Freezing one spin at a time: a lower bound for an acyclic C₁₃H₁₅ anion in the Hubbard model

The neutral parent is C₁₃H₁₅, with the SMILES [CH2]C(=C)C(=CC(=C)C=C)C(=C)C=C. Its 13 carbons, numbered in that order, have one π orbital each, and the 12 bonds are 1–2–3, 4–5–6–7, 8–9, 10–11, 12–13, 2–4, 4–10, 6–8 and 10–12. The Hamiltonian is H = −t Σ hᵢⱼ + U Σ nᵢ↑nᵢ↓, where hᵢⱼ = Σσ (c†ᵢσ cⱼσ + h.c.) hops along a bond. Here t = 1 and U = 2, so energies are in units of t.

We bound E₀, the lowest energy of this finite lattice model with 14 π electrons, from below using only 13×13 matrices.

Bounds are rounded outwards (lower ones down, upper ones up), unless marked “about”. Gaps and percentages come from the printed numbers.

The Hückel levels are ±2.243, ±1.797, ±1.523, ±0.903, ±0.685, ±0.373 and 0, so 14 free electrons close a shell below a gap of 0.373. Minimizing the one-body part and the interaction separately gives about −13.05. From above, the best determinant found, with Sᶻ = 1, gives −7.643 and a matrix-product state of bond dimension 200 gives E₀ ≤ −8.466, a correlation energy of 0.823.

Every multiplet has a state with seven electrons of each spin. Write H = H↑ + H↓, where H↑ has the up spins' one-body terms and half of the interaction. The down electrons don't move in H↑ (a Falicov–Kimball model), so its minimum is found by freezing them on seven atoms, raising those by 1, and filling the lowest seven levels. H↓ has the same minimum. There are 1,716 patterns, in 1,254 symmetry classes, and all were bounded in interval arithmetic in 0.2 s. These are the lowest eight and the highest two. A bond is cut if just one of its ends holds a frozen electron.

frozen on | equivalent patterns | bonds cut | moving electrons there | energy ≥
{2, 5, 6, 7, 8, 10, 13} | 1 | 9 | 2.33 | −4.6742
{2, 5, 7, 8, 10, 12, 13} | 1 | 10 | 2.37 | −4.6582
{2, 4, 5, 7, 8, 10, 13} | 1 | 9 | 2.37 | −4.6421
{2, 5, 6, 7, 9, 10, 13} | 1 | 10 | 2.40 | −4.6319
{2, 4, 6, 9, 10, 11, 12} | 1 | 8 | 2.39 | −4.6248
{2, 5, 7, 8, 9, 10, 13} | 1 | 11 | 2.43 | −4.6212
{2, 5, 7, 8, 10, 11, 12} | 1 | 10 | 2.41 | −4.6148
{2, 4, 5, 6, 9, 10, 13} | 1 | 8 | 2.40 | −4.6130
{1, 2, 3, 4, 5, 7, 11} | 1 | 4 | not unique | −3.7759
{1, 2, 3, 6, 7, 10, 11} | 1 | 5 | not unique | −3.7318

With {2, 5, 6, 7, 8, 10, 13} frozen, the filled levels are −1.752, −1.117, −1, −0.522, −0.282 and 0 (twice), and the next is 1.131. Before rounding, the filled levels add up to the table's first energy, so E₀ ≥ 2×(−4.6742) = −9.3484. That closes 81% of the distance from −13.05 to the upper bound and leaves 107% of the correlation energy.

Nothing yet makes the frozen and the moving electrons share one density, as the two spins do at Sᶻ = 0 in any multiplet. Adding Σ wᵢ(nᵢ↑ − nᵢ↓) to H↑ and subtracting it from H↓ leaves H unchanged, and keeps the halves mirror images. A moving electron now pays wᵢ and a frozen one −wᵢ. The table gives mean densities per spin and atom for the pattern above, each rounded on its own, and tuned values of w, with w₁ = 0.

equivalent atoms | frozen | moving | trial state | w
1, 3 | 0 | 0.85 | 0.52 | 0
2 | 1 | 0.35 | 0.52 | −0.16
4 | 0 | 0.70 | 0.57 | −0.12
5 | 1 | 0.29 | 0.57 | −0.09
6 | 1 | 0.52 | 0.55 | −0.14
7 | 1 | 0.28 | 0.58 | −0.06
8 | 1 | 0.32 | 0.51 | −0.15
9 | 0 | 0.76 | 0.53 | −0.11
10 | 1 | 0.33 | 0.54 | −0.14
11 | 0 | 0.81 | 0.56 | −0.06
12 | 0 | 0.70 | 0.51 | −0.14
13 | 1 | 0.24 | 0.52 | −0.1

lowest patterns now | bonds cut | filled levels' sum ≥ | Σw over the pattern | energy ≥
{1, 2, 3, 5, 8, 10, 13} | 9 | −5.0932 | −0.64 | −4.4532
{1, 3, 4, 6, 9, 10, 12} | 10 | −5.0991 | −0.65 | −4.4491
{2, 5, 7, 8, 10, 11, 13} | 11 | −5.2086 | −0.76 | −4.4486
{1, 4, 6, 9, 10, 11, 13} | 9 | −5.1181 | −0.67 | −4.4481
{2, 5, 6, 7, 9, 10, 13} | 10 | −5.2481 | −0.8 | −4.4481
{1, 2, 3, 6, 9, 10, 13} | 9 | −5.0975 | −0.65 | −4.4475

So E₀ ≥ 2×(−4.4532) = −8.9064, and the gap shrinks by 50%, to 54% of the correlation energy. For other U and electron numbers N the same steps give:

U | N | a lowest pattern at w = 0 | bonds cut | E₀ ≥ | with tuned w | E₀ ≤ (determinant)
−4 | 14 | {1, 3, 4, 6, 9, 11, 12} | 12 | −35.921 | −35.705 | −33.543
0.5 | 14 | {2, 5, 6, 7, 8, 10, 13} | 9 | −13.388 | −13.228 | −13.110
4 | 14 | {2, 5, 6, 7, 8, 10, 13} | 9 | −5.294 | −4.721 | −2.412
8 | 14 | {2, 5, 6, 7, 8, 10, 13} | 9 | 0.830 | 1.448 | 4.006
16 | 14 | {2, 5, 6, 7, 8, 10, 13} | 9 | 10.473 | 10.876 | 13.193
2 | 12 | {1, 3, 4, 9, 11, 12} | 9 | −11.349 | −10.907 | −9.643
2 | 16 | {2, 4, 6, 8, 9, 10, 12, 13} | 6 | −6.300 | −5.385 | −4.364